Relaxation rate of a birth–death process with stimulated and spontaneous emission

A count n = 0, 1, 2, … rises by one at rate b(n) = n(n − 1) + 3(n + 1) (pairwise autocatalysis + stimulated and spontaneous emission) and falls by one at rate d(n) = 2n + 0.2n(n − 1)(n − 2) (decay + three-body loss). Bound the generator's gap Δ, with no cut-off on n.

Bounds are rounded outwards (lower ones down, upper ones up), and the constant B in Hardy's inequality is rounded up. Percentages come from the printed bounds.

For any observable f, the differences f(n+1) − f(n) decay under a tridiagonal matrix whose row n is −d(n), a(n) = b(n) + d(n+1), −b(n+1). Constants drop out, so its lowest level is Δ. A positive trial vector with successive ratios v(n) gives Chen's Barta-type bound Δ ≥ inf κ(n), κ = a(n) − d(n)/v(n−1) − b(n+1)v(n).
With v = 1, κ = 0.6n² − 2.6n − 1, and runs −1, −3, −3.8, −3.4, −1.8, 1, …. Its least value is at n = 2, and gives no bound.

From π(n+1)/π(n) = b(n)/d(n+1), the equilibrium π runs 0.023, 0.035, 0.053, 0.081, 0.113, 0.139, 0.147, 0.134, 0.106, 0.074, 0.046, 0.026, 0.013, 0.0060, 0.0026, …, with median 6. Hardy's inequality gives Δ ≥ 1/(4B), where B is the largest product of a tail's probability and the resistance Σ1/(πb) between it and the median. From the unrounded π, the largest on each side are 0.02344 × 21.89 for n ≤ 0 and 0.2752 × 0.2469 for n ≥ 8. So Δ ≥ 1/(4 × 0.514) ≥ 0.486.

To force κ ≥ x, take p(n) = b(n+1)v(n) from the pivots p(n) = a(n) − x − b(n)d(n)/p(n−1):
n | b | d | a | p at x = 1.6, rounded down | at 1.61, up
0 | 3 | 0 | 5 | 3.4 | 3.39
1 | 6 | 2 | 10 | 4.87 | 4.851
2 | 11 | 4 | 18.2 | 7.565 | 7.52
3 | 18 | 7.2 | 30.8 | 12.06 | 11.96
4 | 27 | 12.8 | 49 | 18.74 | 18.5
5 | 38 | 22 | 74 | 27.78 | 27.21
6 | 51 | 36 | 107 | 39.3 | 37.92
7 | 66 | 56 | 149.2 | 53.55 | 50.13
8 | 83 | 83.2 | 201.8 | 71.24 | 62.44
9 | 102 | 118.8 | 266 | 94.3 | 70.33
10 | 123 | 164 | 343 | 127.4 | 54.58
11 | 146 | 220 | 434 | 180.2 | −156.1
12 | 171 | 288 | 540.2 | – | –
As p(11) ≥ b(12), continue with v = 1. Then κ(12 + j) − 1.6 ≥ 0.6j² + 11.8j + 52.6 ≥ 0, so Δ ≥ 1.6. The pivot −156.1 shows that a finite block has a level at or below 1.61, so Δ ≤ 1.61.

The same two tests, with x optimized:
pivots kept | tail v | Δ ≥ | Δ ≤ | width over the best upper bound | seconds
3 | 1 | none | 2.47 | – | 0.04
5 | 1 | none | 1.89 | – | 0.03
8 | 1 | 1.33 | 1.658 | 20% | 0.03
10 | 1 | 1.581 | 1.620 | 2.4% | 0.03
13 | 1 | 1.60377 | 1.6059 | 0.13% | 0.04
15 | 1 | 1.60453 | 1.60479 | 0.016% | 0.04
18 | 1 | 1.60461 | 1.60462 | <0.001% | 0.03

So 1.60461 ≤ Δ ≤ 1.60462, a width of under 0.001% of the upper bound. Hardy reaches 30% of that bound. The test function n has ⟨b⟩/Var n ≈ 57.2/7.56, about 4.72 times that bound (uncertified).